Weighted cluster bounds for the Kondo lattice model on the chain of corner-sharing tetrahedra at n = 1

Spin-½ electrons move on an infinite one-dimensional lattice with sites A, B and C in each cell. Each site i also has a localized spin ½, labelled i′. Each cell's bonds, with the far end's cell offset in brackets, are of three types:
  α: A–B, A–C, B–A(1), C–A(1)
  β: B–C
  γ: A–A(1)
Coordination numbers are 6 for A, and 3 for B and C.

  H = −Σ_bonds t T_ij + Σ_sites J_K S_i·S_i′,

with T_ij = Σ_σ (c†_iσ c_jσ + h.c.), n_i = n_i↑ + n_i↓ and S_i the spin at i. Here t = 1 and J_K = −4. There is n = 1 electron per site, and e is the ground-state energy per site. How well do clusters of 2 to 5 sites, and stars, bound e from below?

Bounds are rounded outwards (lower ones down, upper ones up), and levels are rounded down unless marked “about”. Unless stated otherwise, gaps and percentages come from the printed numbers.

Single bonds. Sharing each site's terms equally among its bonds writes H as a sum of two-site operators h.
  α, 4 per cell (1 = A, 2 = B): h = −T_12 − (2/3) S_1·S_1′ − (4/3) S_2·S_2′. With N = 0 to 4 electrons the lowest levels are 0, −0.25 − (1/12)√145 ≥ −1.2535, −2.1237, −0.25 − (1/12)√145 ≥ −1.2535 and 0.
  β, 1 per cell (1 = B, 2 = C): h = −T_12 − (4/3)(S_1·S_1′ + S_2·S_2′). The levels are 0, −4/3, −2.1977, −4/3 and 0.
  γ, 1 per cell (1 = A, 2 = A): h = −T_12 − (2/3)(S_1·S_1′ + S_2·S_2′). The levels are 0, −7/6, −2.0621, −7/6 and 0.
The minima add, so e ≥ [4 × (−2.1237) − 2.1977 − 2.0621]/3 ≥ −4.2516.

Stars. Give each site its own terms and half of each of its bonds. Its neighbours then enter through a single orbital 2, with hopping ½√(Σt²).
  A: Σt² = 6 × 1², so h = −√1.5 T_12 − 4 S_1·S_1′, with lowest levels 0, −0.5 − 0.5√7 ≥ −1.8229, −2.7831, −0.5 − 0.5√7 ≥ −1.8229 and 0 for N = 0 to 4.
  B and C: Σt² = 3 × 1², so h = −√0.75 T_12 − 4 S_1·S_1′, with lowest levels 0, −1.5, −2.1327, −1.5 and 0 for N = 0 to 4.
So e ≥ [−2.7831 + 2 × (−2.1327)]/3 = −2.3495.

Upper bounds come from trial states. Uncorrelated sites, filled at random so as to minimize just the on-site terms, have energy −1. A Fermi sea among frozen local spins (a net spin of 0.33 per site) gives e ≤ −1.8560. Matrix-product states of bond dimension 16, 40 and 100 give e ≤ −1.8998, −1.9030 and −1.9044. A gap is the distance from a lower bound to −1.9044, relative to the energy −1 + 1.9044 = 0.9044 gained over the uncorrelated sites.

Anderson's clusters. Averaging a ground state over the lattice's symmetries keeps its energy and gives equivalent terms equal means. The equivalent sites are B ~ C. So if a cluster operator h has the same total coefficient, for each type of term, as one cell of H − μ Σ n_i, then 3e − 3μ = ⟨h⟩, which is at least the lowest level λ of h over all sectors of particle number and Sᶻ. Each bound has its own best μ, and a cluster's means refer to a mixture of the lowest states of h with the right density. Several clusters (I, II, …) may share h, and then their λ add. In equal sharing, each of them counts once for every symmetric copy that it has per cell. The table gives the lower bound on e when each total is shared equally, and when the shares are optimized. Sites are named by position, so B1 is site B of cell 1.
row | sites | shape | bonds | largest sector | equal weights | optimized | gap | seconds
(a) | A0 B0 C0; A0 B0 A1 | triangle; triangle | 2α 1β; 2α 1γ | 56 | −2.5947 | −2.5378 | 70% | 0.3
(b) | A0 B0 C0 A1 | complete graph | 4α 1β 1γ | 346 | −2.0185 | −2.0185 | 13% | 0.2
(c) | A0 B0 C0 A1 B1 | four triangles, one dangling site | 5α 1β 1γ | 2252 | −2.1894 | −2.0103 | 12% | 4
With equal weights (c) loses to some smaller cluster.

Number the sites as listed, from 1. Row (a) has bonds α 12 13, β 23 in I and α 12 23, γ 13 in II. Its optimized weights, at μ = 1.37, round to
  h on I = −1.35(T_12 + T_13)/2 − T_23 − 0.02 S_1·S_1′ − 3.8(S_2·S_2′ + S_3·S_3′)/2 − 0.42 n_1 − 1.44(n_2 + n_3)/2.
  h on II = −2.65(T_12 + T_23)/2 − T_13 − 3.98(S_1·S_1′ + S_3·S_3′)/2 − 4.2 S_2·S_2′ − 0.95(n_1 + n_3)/2 − 1.3 n_2.
With 0, 1, 2, … electrons the lowest levels are about 0.00, −2.61, −4.702, −4.703, −4.704, −4.48, −3.72 on I; 0.00, −4.04, −7.024, −7.021, −6.82, −5.80, −4.50 on II. The proved minima give e ≥ [−4.7043 − 7.0241 + 1.37 × 3]/3 ≥ −2.5395. A separate certificate, not shown, has less rounded coefficients, and its own minima over all particle numbers give −2.5378.

Row (c) has bonds α 12 13 24 34 45, β 23, γ 14. In its certificate, at μ = 0.63, h is the sum over rows of the coefficient times the average of the operators.
operators | equal share | mean at equal shares (uncertified) | optimized coefficient, rounded
T_ij on α bonds, total −4:
  T_12, T_13 | 2/5 | 0.42 | −1.89
  T_24, T_34 | 2/5 | 0.40 | −2
  T_45 | 1/5 | 1.43 | −0.11
S_i·S_i′ on A, total −4:
  S_1·S_1′ | 1/2 | 0.18 | −1.79
  S_4·S_4′ | 1/2 | 0.12 | −2.21
S_i·S_i′ on B and C, total −8:
  S_2·S_2′, S_3·S_3′ | 2/3 | 0.15 | −7.95
  S_5·S_5′ | 1/3 | 0.15 | −0.05
n_i on A, total −0.63:
  n_1 | 1/2 | 1.04 | −0.36
  n_4 | 1/2 | 0.92 | −0.27
n_i on B and C, total −1.26:
  n_2, n_3 | 2/3 | 0.89 | −1.28
  n_5 | 1/3 | 1.25 | 0.02
The terms that leave no choice add −T_23 − T_14.
The levels are about 0.00, −4.21, −7.45, −7.895, −7.921, −7.921, −7.883, −7.54, −6.45, −5.13, −3.78. The proved minimum gives e ≥ [−7.9211 + 0.63 × 3]/3 ≥ −2.0104. A separate certificate with less rounded coefficients gives −2.0103. Equal weights let ⟨T_45⟩ exceed ⟨T_24⟩ by 1.03, and the optimum brings both to about 0.66.

Reweighting (c) gains 0.1791, or 63% of its gap at equal weights. By the unrounded bounds of separate runs, reweighting only T_ij gives 90% of that gain, only n_i gives 21% and only S_i·S_i′ gives 8%. Reweighting all but T_ij gives 29%, all but n_i gives 90% and all but S_i·S_i′ gives 91%.

The gap 0.1059 of (c) splits among the terms of H by the difference of their uncertified means:
term | coefficient per site | mean in the bound | in the best trial state | part of the gap
T_ij on α bonds | −4/3 | 0.6558 | 0.7689 | −0.1508
T_ij on β bonds | −1/3 | 0.2809 | 0.2555 | 0.0085
T_ij on γ bonds | −1/3 | 1.1882 | 0.5705 | 0.2059
S_i·S_i′ on A | −4/3 | 0.1042 | 0.0995 | 0.0063
S_i·S_i′ on B and C | −8/3 | 0.1902 | 0.1767 | 0.0360

Result: −2.0103 ≤ e ≤ −1.9044, a gap of 12%. The lower bound comes from the separate certificate for row (c). The best mean-field energy found, −1.8560, is too high by 0.0484 to 0.1543.